Binary alloy on the fcc lattice, with V₁, V₃ and W

The infinite fcc lattice consists of the integer points (x, y, z) with x + y + z even, with metric R² = x² + y² + z². Each site has an occupation n = 0 or 1, and H = Σ V nᵢnⱼ + Σ W nᵢnⱼnₖ, counting each pair once, with couplings labelled by symmetry class. A solute atom has n = 1, and a host atom n = 0. W acts on every image of the right triangle (0,0,0), (2,0,0), (1,1,0) (12 per site).

class | R² | example | pairs per site
1 | 2 | (0,0,0) to (1,1,0) | 6
3 | 6 | (0,0,0) to (2,1,1) | 12

Bound the least energy per site E₀ at each concentration θ from 0 to 1, for (V₁, V₃, W) = (3, 1, −1), (12, −1, −2), (4, −1, −1) and (20, 7, 1).

With spatial averages θ = ⟨n⟩, P = ⟨nᵢnⱼ⟩ and T = ⟨nᵢnⱼnₖ⟩, the energy per site is E = 6V₁P₁ + 12V₃P₃ + 12WT. An inequality that holds in every state of a small cluster can be averaged over all the cluster's symmetry images. That makes it a linear constraint on these moments in any configuration, periodic or not. Below, a, b, c, … are the values on a cluster's sites, in order, and brackets give the classes of their pairs. Coexisting domains of two structures attain the chord between their points (θ, E). Kanamori's method proves a chord to be E₀ by writing E minus the chord as a sum of nonnegative terms.

For (3, 1, −1), E = 18P₁ + 12P₃ − 12T. A search of periodic cells suggests these structures, with moments (θ, P₁, P₃, T):
I: the pure host; (0, 0, 0, 0); E = 0
II: solute atoms only at (0,0,0), with periods (2,0,0), (0,2,0), (0,0,2) (4-site cell, L1₂ order); (1/4, 0, 0, 0); E = 0
III: solute atoms only where z ≡ 0 mod 3 (3-site cell, space group I4/mmm); (1/3, 1/9, 0, 1/9); E = 2/3
IV: solute atoms only where y ≡ 0 mod 2 (2-site cell, L1₀ order); (1/2, 1/6, 1/6, 1/6); E = 3
V: host atoms only at (0,0,0), with periods (2,0,0), (0,2,0), (0,0,2) (4-site cell, L1₂ order); (3/4, 1/2, 1/2, 1/2); E = 9
VI: the pure solute; (1, 1, 1, 1); E = 18

On the right triangle a (0,0,0), b (2,0,0), c (1,1,0) [ac, bc in class 1; abc in T], ⟨ac(1−b) + bc(1−a)⟩ = 2P₁ − 2T, so L₁ = P₁ − T ≥ 0.
Chord I–II is exact, as E = 12L₁ + 6P₁ + 12P₃ ≥ 0.
On the tetrahedron a (0,−1,−1), b (2,0,0), c (1,1,0), d (1,0,1) [bc, bd, cd in class 1; ab, ac, ad in 3], the integer N = a+b+c+d has ⟨N⟩ = 4θ and ⟨N²⟩ = 4θ + 6P₁ + 6P₃, so (N−1)(N−2) ≥ 0 gives L₂ = 1 − 4θ + 3P₁ + 3P₃ ≥ 0.
Chord II–III is exact, as E − (8θ − 2) = 12L₁ + 2L₂ + 6P₃ ≥ 0.
On (1,2,−1), (0,0,0), (2,1,1) [all pairs in class 3], (a+b+c−1)(a+b+c−2) ≥ 0 gives L₃ = 1 − 3θ + 3P₃ ≥ 0.
Chord III–IV is exact, as E − (14θ − 4) = 12L₁ + 2L₂ + 2L₃ ≥ 0.
On a (0,1,−1), b (−1,−1,0), c (0,0,0), d (2,0,0), e (1,0,1), add these lines, whose means follow the arrows:
  −(c + d) − 2(a + b + e) → −8θ
  bc + ce + de → 3P₁
  ab + ad + ae + be → 4P₃
  −cde → −T
Over 2⁵ states the least sum is −3, so L₄ = 3 − 8θ + 3P₁ + 4P₃ − T ≥ 0.
Chord IV–V is exact, as E − (24θ − 9) = 9L₁ + 3L₄ ≥ 0.
On (0,0,0), (2,1,1) [in class 3], L₅ = ⟨(1−a)(1−b)⟩ = 1 − 2θ + P₃ ≥ 0.
On (0,0,0), (1,1,0) [in class 1], L₆ = ⟨(1−a)(1−b)⟩ = 1 − 2θ + P₁ ≥ 0.
Chord V–VI is exact, as E − (36θ − 18) = 12L₁ + 12L₅ + 6L₆ ≥ 0.

The formation energies E − 18θ are −9/2 (II), −16/3 (III), −6 (IV) and −9/2 (V). A linear program at fixed θ also bounds E₀, starting from the range that the one-site moment leaves each term alone (Fréchet's inequalities). The table gives its bound at the θ of II, III, IV and V as larger clusters are admitted, and the worst gap there, relative to the 3 by which IV beats a random arrangement with the same θ, which has E = 6.

θ | 1/4 | 1/3 | 1/2 | 3/4 | gap
each term alone (Fréchet) | −3 | −4 | −6 | 6 | 300%
plus L on ≤ 3 sites | 0 | 0 | 2 | 9 | 33%
plus L on ≤ 4 sites | 0 | 2/3 | 3 | 9 | 0
plus L on ≤ 5 sites | 0 | 2/3 | 3 | 9 | 0

For (12, −1, −2), E = 72P₁ − 12P₃ − 24T. The candidates are:
I: θ = 0, E = 0
VII: solute atoms only where 2x + z ≡ 0 mod 4 (4-site cell, D0₂₂ order); (1/4, 0, 1/12, 0); E = −1
IV: θ = 1/2, E = 6
V: θ = 3/4, E = 18
VI: θ = 1, E = 36

On the sites of L₂, N = b+c+d−a has ⟨N⟩ = 2θ and ⟨N²⟩ = 4θ + 6P₁ − 6P₃, so N(N−1) ≥ 0 gives L₇ = θ + 3P₁ − 3P₃ ≥ 0.
Chord I–VII is exact, as E + 4θ = 24L₁ + 4L₇ + 36P₁ ≥ 0.
On the regular tetrahedron a (0,0,0), b (1,1,0), c (1,0,1), d (0,1,1) [all pairs in class 1], N = a+b+c+d has ⟨N⟩ = 4θ and ⟨N²⟩ = 4θ + 12P₁, so (N−1)(N−2) ≥ 0 gives L₈ = 1 − 4θ + 6P₁ ≥ 0.
On a (1,0,−1), b (1,−1,0), c (0,0,0), d (2,0,0), e (1,1,0), f (1,0,1), g (0,1,1), add:
  −(c + e + f) → −3θ
  2(ab + ad + bd) + ce + cf + cg + ef + eg + fg → 12P₁
  −(ag + bg + dg) → −3P₃
  −(abe + abf + acd + adf + bcd + bde) → −6T
Over 2⁷ states the least sum is −1, so L₉ = 1 − 3θ + 12P₁ − 3P₃ − 6T ≥ 0.
Chord VII–IV is exact, as E − (28θ − 8) = 4L₈ + 4L₉ ≥ 0.
On a (0,0,0), b (2,0,0), c (1,1,0), d (1,0,1), e (0,1,1), add:
  b − 2(c + d + e) − 3a → −8θ
  3ae + 2(ac + ad) + bc + bd + cd + ce + de → 12P₁
  −2be → −2P₃
  −2(abc + abd) → −4T
Over 2⁵ states the least sum is −3, so L₁₀ = 3 − 8θ + 12P₁ − 2P₃ − 4T ≥ 0.
Chord IV–V is exact, as E − (48θ − 18) = 6L₁₀ ≥ 0.
On the tetrahedron a (0,0,0), b (2,0,0), c (1,1,0), d (0,−1,1) [ac, ad, bc in 1; bd in 3; abc in T], L₁₁ = ⟨ad(1−b) + b(1−a)(1−d) + (1−a)(1−b)(1−c)⟩ = 1 − 2θ + 3P₁ − P₃ − T ≥ 0.
Chord V–VI is exact, as E − (72θ − 36) = 12L₁ + 24L₆ + 12L₁₁ ≥ 0.
The formation energies E − 36θ are −10 (VII), −12 (IV) and −9 (V).

For (4, −1, −1), E = 24P₁ − 12P₃ − 12T. The candidates are:
I: θ = 0, E = 0
VII: θ = 1/4, E = −1
VIII: solute atoms only where 2x + z ≡ 0, 1 mod 4 (4-site cell, chalcopyrite-like order); (1/2, 1/6, 1/3, 1/12); E = −1
VI: θ = 1, E = 0

Chord I–VII is exact, as E + 4θ = 12L₁ + 4L₇ ≥ 0.
On a (1,0,−1), b (1,−1,0), c (0,0,0), d (2,0,0), e (0,1,1), f (2,1,1), add:
  e + f → 2θ
  2ab + ac + ad + bc + bd + ce + df → 8P₁
  −(ae + af + be + bf + cf + de) → −6P₃
  −2(acd + bcd) → −4T
Over 2⁶ states the least sum is 0, so L₁₂ = θ + 4P₁ − 3P₃ − 2T ≥ 0.
Chord VII–VIII is exact, as E + 1 = L₉ + 3L₁₂ ≥ 0.
On (2,0,0), (1,1,0), (0,−1,1) [ab in 1; ac, bc in 3], (a+b−c)(a+b−c−1) ≥ 0 gives L₁₃ = θ + P₁ − 2P₃ ≥ 0.
On a (1,0,−1), b (0,0,0), c (−1,1,0), d (1,1,0), e (0,2,0), f (1,0,1), add:
  c + e − (a + b + d + f) → −2θ
  2(ab + ad + bd + bf + df) + ce → 11P₁
  −(ac + ae + cf + ef) → −4P₃
  2af − (be + cd) → 0, in a further class 2, with R² = 4
  −(bcd + bde) − 2(abf + adf) → −6T
Over 2⁶ states the least sum is −1, so L₁₄ = 1 − 2θ + 11P₁ − 4P₃ − 6T ≥ 0.
Chord VIII–VI is exact, as E − (2θ − 2) = 2L₁₃ + 2L₁₄ ≥ 0.
The formation energies E are −1 (VII) and −1 (VIII).

For (20, 7, 1), E = 120P₁ + 84P₃ + 12T. The candidates are:
I: θ = 0, E = 0
II: θ = 1/4, E = 0
IX: solute atoms only at (0,0,0), (0,1,1), (0,1,3), with periods (2,2,0), (2,0,2), (0,2,2) (8-site cell, space group I4/mmm); (3/8, 1/12, 1/12, 1/24); E = 35/2
IV: θ = 1/2, E = 36
X: host atoms only at (0,0,0), (1,0,1), (1,0,3), with periods (2,2,0), (2,0,2), (0,2,2) (8-site cell, space group I4/mmm); (5/8, 1/3, 1/3, 1/4); E = 71
V: θ = 3/4, E = 108
XI: host atoms only at (0,0,0), with periods (2,2,0), (2,0,2), (0,2,2) (8-site cell, space group Fm-3m); (7/8, 3/4, 3/4, 5/8); E = 321/2
VI: θ = 1, E = 216

Chord I–II is exact, as E = 120P₁ + 84P₃ + 12T ≥ 0.
On a (1,−1,0), b (0,0,0), c (2,0,0), d (1,1,0), e (1,0,1), f (0,1,1), add:
  −(a + b + c + d) − 2(e + f) → −8θ
  2ef + ae + be + bf + ce + de + df → 8P₁
  af + cf → 2P₃
  abc + abd + acd + bcd → 4T
Over 2⁶ states the least sum is −2, so L₁₅ = 1 − 4θ + 4P₁ + P₃ + 2T ≥ 0.
Chord II–IX is exact, as E − (140θ − 35) = 26L₂ + 3L₈ + 6L₁₅ ≥ 0.
On a (0,1,−1), b (0,0,0), c (2,0,0), d (1,1,0), e (1,0,1), f (0,1,1), g (1,2,1), add:
  −2(a + b + c + e + f + g) − 3d → −15θ
  ab + ad + bd + be + bf + cd + ce + de + df + dg + ef + fg → 12P₁
  ac + ae + ag + bg + cf + cg → 6P₃
  adf + bcd + deg → 3T
Over 2⁷ states the least sum is −4, so L₁₆ = 4 − 15θ + 12P₁ + 6P₃ + 3T ≥ 0.
Chord IX–IV is exact, as E − (148θ − 38) = 20L₂ + 2L₈ + 4L₁₆ ≥ 0.
On the sites of L₂, N = a+b+c+d has ⟨N⟩ = 4θ and ⟨N²⟩ = 4θ + 6P₁ + 6P₃, so (N−2)(N−3) ≥ 0 gives L₁₇ = 3 − 8θ + 3P₁ + 3P₃ ≥ 0.
On the sites of L₈, N = a+b+c+d has ⟨N⟩ = 4θ and ⟨N²⟩ = 4θ + 12P₁, so (N−2)(N−3) ≥ 0 gives L₁₈ = 3 − 8θ + 6P₁ ≥ 0.
On a (1,0,−1), b (1,−1,0), c (0,0,0), d (2,0,0), e (1,1,0), f (0,−1,1), g (1,0,1), k (0,1,1), add:
  −16(a + b + c + d + e + f + g + k) → −128θ
  4(bf + cf + ck + ek + fg + gk) + 3(ab + ac + ad + ae + bc + bd + bg + ce + cg + de + dg + eg) → 60P₁
  4(af + ak + bk + df + dk + ef) → 24P₃
  3fk − (ag + be + cd) → 0, in class 2
  2(abe + abg + acd + acg + adg + aeg + bcd + bce + bde + beg + cde + cdg) → 24T
Over 2⁸ states the least sum is −46, so L₁₉ = 23 − 64θ + 30P₁ + 12P₃ + 12T ≥ 0.
Chord IV–X is exact, as E − (280θ − 104) = 24L₁₇ + 3L₁₈ + L₁₉ ≥ 0.
On a (1,0,−1), b (0,1,−1), c (2,0,0), d (1,1,0), e (0,2,0), f (2,2,0), g (1,0,1), k (0,1,1), add:
  −4(c + e) − 8(a + b + f + g + k) − 12d → −60θ
  2(ab + ad + bd + df + dg + dk + gk) + ac + be + cd + cg + de + ek → 20P₁
  2(af + ak + bf + bg + fg + fk) + ae + bc + ck + eg → 16P₃
  2(adg + bdk) + cdf + def → 6T
Over 2⁸ states the least sum is −24, so L₂₀ = 12 − 30θ + 10P₁ + 8P₃ + 3T ≥ 0.
Chord X–V is exact, as E − (296θ − 114) = (52/3)L₁₇ + (14/3)L₁₈ + 4L₂₀ ≥ 0.
On the sites of L₁₉, add:
  −7g − 8(b + e) − 9c − 10(a + d + f + k) → −72θ
  2(ac + ad + bf + cf + cg + ck + dg + ek) + ab + ae + bd + de → 20P₁
  2(af + ak + bk + df + dk + ef) → 12P₃
  2fgk + abg + aeg + bcd + bce + beg + cde → 8T
Over 2⁸ states the least sum is −34, so L₂₁ = 17 − 36θ + 10P₁ + 6P₃ + 4T ≥ 0.
Chord V–XI is exact, as E − (420θ − 207) = 66L₅ + 90L₆ + 3L₂₁ ≥ 0.
On the sites of L₁, L₂₂ = ⟨c(1−a)(1−b)⟩ = θ − 2P₁ + T ≥ 0.
Chord XI–VI is exact, as E − (444θ − 228) = 84L₅ + 144L₆ + 12L₂₂ ≥ 0.
The formation energies E − 216θ are −54 (II), −127/2 (IX), −72 (IV), −64 (X), −54 (V) and −57/2 (XI).

The searches whose results were kept took 2 s.